Bounds on the charge dispersion of a superconducting island with Josephson energy −25 cos φ + 0.6 cos 3φ − 2.4 cos 4φ

A superconducting island has H = 4(n − g)² + V in units of its charging energy e²/2C, with V = −25 cos φ + 0.6 cos 3φ − 2.4 cos 4φ. The phase φ has period 2π, and n = −i d/dφ counts Cooper pairs, with no cut-off. The offset charge is g. V has a local minimum of −26.8 at φ = 0; a local minimum of 22.0 at φ = π; local maxima of 22.9 at φ ≈ ±2.68. Bound the charge dispersion, Δ, which is the ground energy at g = ½ minus that at g = 0.

Bounds, including derived ones, are rounded outwards (lower ones down, upper ones up). The relative width of Δ's interval comes from the printed numbers.

Gauging g away makes ψ periodic at g = 0 and antiperiodic at g = ½. Let E₀ be the lowest periodic level, and E₊ and E₋ the lowest even and odd antiperiodic ones, so that Δ = min(E₊, E₋) − E₀. In z = cos φ, V = −19.2z⁴ + 2.4z³ + 19.2z² − 26.8z − 2.4. Each of these states has the sign of a known function G, so μₜ = ∫zᵗ Gψ dφ are moments of a positive measure (Handy and Bessis). Write (H − E)Gh = GR, with primes for d/dz. Then ∫GRψ = 0 for h = zᵗ is their recursion, and their Hankel minors are nonnegative.
For E₀, with G = 1 and μ₀ = 1:
  R = (4z² − 4)h″ + 4zh′ + (−19.2z⁴ + 2.4z³ + 19.2z² − 26.8z − 2.4 − E)h
  −19.2μₜ₊₄ + 2.4μₜ₊₃ + 19.2μₜ₊₂ − 26.8μₜ₊₁ + [0.8(5t² − 3) − E]μₜ − 4t(t − 1)μₜ₋₂ = 0
  μ₄ = (−12 − 5E − 134μ₁ + 96μ₂ + 12μ₃)/96
  μ₅ = (−12 − 5E − 70μ₁ − 40Eμ₁ − 976μ₂ + 780μ₃)/768
  μ₆ = (−3340 − 325E − 8646μ₁ − 40Eμ₁ + 9520μ₂ − 320Eμ₂ − 7028μ₃)/6144
  μ₂μ₄ − μ₃² = (−12μ₂ − 5Eμ₂ − 134μ₁μ₂ + 96μ₂² + 12μ₂μ₃ − 96μ₃²)/96 ≥ 0
For E₊, with G = cos(φ/2) and μ₀ = 1:
  R = (4z² − 4)h″ + (8z − 4)h′ + (−19.2z⁴ + 2.4z³ + 19.2z² − 26.8z − 1.4 − E)h
  −19.2μₜ₊₄ + 2.4μₜ₊₃ + 19.2μₜ₊₂ − 26.8μₜ₊₁ + [0.2(20t² + 20t − 7) − E]μₜ − 4tμₜ₋₁ − 4t(t − 1)μₜ₋₂ = 0
  μ₄ = (−7 − 5E − 134μ₁ + 96μ₂ + 12μ₃)/96
  μ₅ = (−167 − 5E + 130μ₁ − 40Eμ₁ − 976μ₂ + 780μ₃)/768
  μ₆ = (−3175 − 325E − 11006μ₁ − 40Eμ₁ + 12400μ₂ − 320Eμ₂ − 7028μ₃)/6144
  μ₂μ₄ − μ₃² = (−7μ₂ − 5Eμ₂ − 134μ₁μ₂ + 96μ₂² + 12μ₂μ₃ − 96μ₃²)/96 ≥ 0
For E₋, with G = sin(φ/2) and μ₀ = 1:
  R = (4z² − 4)h″ + (8z + 4)h′ + (−19.2z⁴ + 2.4z³ + 19.2z² − 26.8z − 1.4 − E)h
  −19.2μₜ₊₄ + 2.4μₜ₊₃ + 19.2μₜ₊₂ − 26.8μₜ₊₁ + [0.2(20t² + 20t − 7) − E]μₜ + 4tμₜ₋₁ − 4t(t − 1)μₜ₋₂ = 0
  μ₄ = (−7 − 5E − 134μ₁ + 96μ₂ + 12μ₃)/96
  μ₅ = (153 − 5E + 130μ₁ − 40Eμ₁ − 976μ₂ + 780μ₃)/768
  μ₆ = (−2855 − 325E − 5886μ₁ − 40Eμ₁ + 12400μ₂ − 320Eμ₂ − 7028μ₃)/6144
  μ₂μ₄ − μ₃² = (−7μ₂ − 5Eμ₂ − 134μ₁μ₂ + 96μ₂² + 12μ₂μ₃ − 96μ₃²)/96 ≥ 0

An h with R > 0 contradicts this, and so excludes E. For G = 1 and E = −17,
  h = −z⁴ − z³ − z² − 2z − 0.4
  h′ = −4z³ − 3z² − 2z − 2
  h″ = −12z² − 6z − 2
  R = 19.2z⁸ + 16.8z⁷ − 2.4z⁶ + 43.6z⁵ − 68.12z⁴ − 63.16z³ + 63.32z² − 2.48z + 2.16
R is positive for −1 < z < 1, with minimum 0.51 at z ≈ 0.845. Here h changes sign at z ≈ −0.220. Kept only where h < 0, so that hR < 0, the test function is a trial state of energy below E, so E₀ < −17.
For G = cos(φ/2) and E = −22,
  h = z² + 1
  h′ = 2z
  h″ = 2
  R = −19.2z⁶ + 2.4z⁵ − 24.4z³ + 63.8z² − 34.8z + 12.6
R is positive for −1 < z < 1. As h > 0 too, the local energy E + R/h exceeds E, and E₊ > −22 (Barta).
The table has the best bounds found as more moments are used, each with an exactly checked h. Diagonalization guides the search for E.

moments up to | E₀ | E₊ | E₋ | Δ | seconds
z⁴ | [−26.9, 23.2] | [−25.9, 24.0] | [−25.9, 24.1] | ≤ 50.9 | 0.08
z⁶ | [−21.4, −13.0] | [−20.7, −14.3] | [−11.5, −2.0] | ≤ 7.1 | 0.09
z⁸ | [−19.0, −17.4] | [−18.70, −17.6] | [−6.4, −3.6] | ≤ 1.4 | 0.1
z¹⁰ | [−18.36, −18.21] | [−18.326, −18.242] | [−4.82, −4.60] | ≤ 0.118 | 0.1
z¹² | [−18.295, −18.281] | [−18.2913, −18.2842] | [−4.705, −4.682] | ≤ 0.0108 | 0.2
z¹⁶ | [−18.288167, −18.288124] | [−18.288046, −18.288025] | [−4.691801, −4.691734] | [0.000078, 0.000142] | 0.3
z²⁰ | [−18.288145586, −18.288145517] | [−18.288035796, −18.288035765] | [−4.69176404, −4.691763934] | [0.000109721, 0.000109821] | 0.4

The last interval for Δ has a width of 9.1×10⁻⁴ times its midpoint. At g = ½ the ground state is even about φ = 0 in this gauge, and the first excitation energy lies in [13.596271725, 13.596271862].

The same method gives Δ as the capacitance is scaled, with V and the unit of energy kept. The factors 2 and 3 were not tried, as diagonalization gives too small a Δ there.

factor | Δ
0.5 | [0.0082942, 0.0082995]
1 | [0.000109721, 0.000109821]